Deep tunnelling of CD₃ in 2-fluoro-5-methylfuran

The CD₃ group of 2-fluoro-5-methylfuran (SMILES Cc1ccc(F)o1) turns about its C–C bond. In cm⁻¹, on 2π-periodic functions,

H = −2.83 d²/dφ² + V, V = 448(1 − cos 3φ)/2 − 14(1 − cos 6φ)/2.

V was fitted to MP2/def2-TZVP energies along a relaxed scan, and F = 2.83 comes from the reduced moment of inertia; the rounded numbers define H.

The ground state, of energy E₀, has period 2π/3. The lowest level whose state gains a phase exp(2πi/3) over that angle lies higher by δ. Bound δ without subtracting two energies. All claims are about this model, not about experiment.

Bounds on E₀, δ and the integrals M and R are rounded outwards (lower ones down, upper ones up), but the tabulated q± and ψ± to the nearest. Ratios, percentages and bounds on δ come from the printed numbers.

Put θ = 3φ, let ψ be the ground state, and write M = ∫ψ² dθ and R = ∫ψ⁻² dθ over one period. Write the other state as fψ, with f(θ + 2π) = exp(2πi/3)f(θ). Then δ = min 25.47∫ψ²|f′|²/∫ψ²|f|². Over any period f changes by √3|f|, so by Cauchy–Schwarz 3|f|² ≤ R∫ψ²|f′|², and δ ≥ 76.41/(MR). Since 4·14 < 448, V rises all the way from θ = 0 to π, and ψ falls. Now try f = 1 + (exp(2πi/3) − 1)t, with t(θ) = R⁻¹∫₀^θ ψ⁻². It has |f|² = 1 − 3t(1 − t), and ψ²t ≤ θ/R up to π, so ∫ψ²|f|² ≥ M − 3π²/R and δ ≤ 76.41/(MR − 3π²).

A rough E₀ is enough. With c = cos θ, exp(1.85c) has local energy 122.8289 − 176.8805c + 101.1711c² ≥ 45.5, which is Barta's lower bound. The state cos^8(θ/2) has ⟨c⟩ = 8/9 and energy 25.47·8²/60 + 448/18 − 14·17/(9·10) ≈ 27.17 + 24.89 − 2.64. So 45.5 ≤ E₀ ≤ 49.5.

Start at the barrier top with ψ = 1, ψ′ = 0, and follow ψ″ = qψ, q = (V − E₀)/25.47, into the well. By Sturm's comparison a larger q makes ψ larger. On 4 steps of 45°, use q₊ = (max V − 45.5)/25.47 or q₋ = (min V − 49.5)/25.47, with values of ψ± at each step's end:

θ | V | q₋ | q₊ | ψ₋ | ψ₊
180° to 135° | 448.0 to 375.4 | 12.80 | 15.80 | 8.33 | 11.4
135° to 90° | 375.4 to 210.0 | 6.302 | 12.95 | 72.0 | 202
90° to 45° | 210.0 to 58.6 | 0.3576 | 6.459 | 228 | 1790
45° to 0° | 58.6 to 0.0 | −1.943 | 0.5146 | held | 5860

The first entries are cosh(3.577π/4) and cosh(3.975π/4). ψ₋ is held constant from the step on which it would turn down, since the true ψ keeps rising. Integrating exactly, M ≤ 2∫ψ₊² ≤ 2.52×10⁷ and R ≤ 2∫ψ₋⁻² ≤ 0.560, which already proves δ ≥ 5.41×10⁻⁶ cm⁻¹. The table refines the steps, and its starred rows use 48.935 ≤ E₀ ≤ 48.936, from 11 plane waves and a Schur complement.

steps | M | R | δ | upper/lower | time
4 | [121000, 2.52×10⁷] | [0.503, 0.560] | [5.41×10⁻⁶, 0.00126] | 230 | 1 ms
20 | [1380000, 4430000] | [0.5045, 0.5109] | [3.37×10⁻⁵, 0.000110] | 3.3 | 3 ms
100 | [2080000, 3000000] | [0.5053, 0.5087] | [5.00×10⁻⁵, 7.28×10⁻⁵] | 1.46 | 9 ms
500 | [2260000, 2770000] | [0.5056, 0.5084] | [5.42×10⁻⁵, 6.69×10⁻⁵] | 1.23 | 40 ms
2500 | [2290000, 2730000] | [0.5056, 0.5083] | [5.50×10⁻⁵, 6.60×10⁻⁵] | 1.20 | 200 ms
2500* | [2350000, 2370000] | [0.507892, 0.507920] | [6.347×10⁻⁵, 6.403×10⁻⁵] | 1.0088 | 200 ms
20000* | [2358900, 2361400] | [0.5079040, 0.5079080] | [6.3708×10⁻⁵, 6.3778×10⁻⁵] | 1.0011 | 1.4 s

At 2500 steps the rough E₀ accounts for 95% of ln(upper/lower). In the end E₀ is known to 0.001 cm⁻¹ and δ to 7.0×10⁻⁸, or 0.11% of itself; subtraction would need both levels to 10 digits (uncertified, it gives 6.3743×10⁻⁵). Half a tunnelling period of the CD₃ group in 2-fluoro-5-methylfuran is about 2.6×10⁻⁷ s. Mathieu's deep-well formula 152.82·√(2/π)·s^(3/4)·exp(−4√s), with s = 448/25.47 ≈ 17.5893 and the term −14(1 − cos 6φ)/2 ignored, gives 5.42×10⁻⁵, or 0.851 times the lower bound.

Gaps and ratios use the printed bounds unless stated. Intermediate decimals and uncertified values are each rounded from full precision. The final bounds are the row with 20000 steps, and the worked staircase is the first row.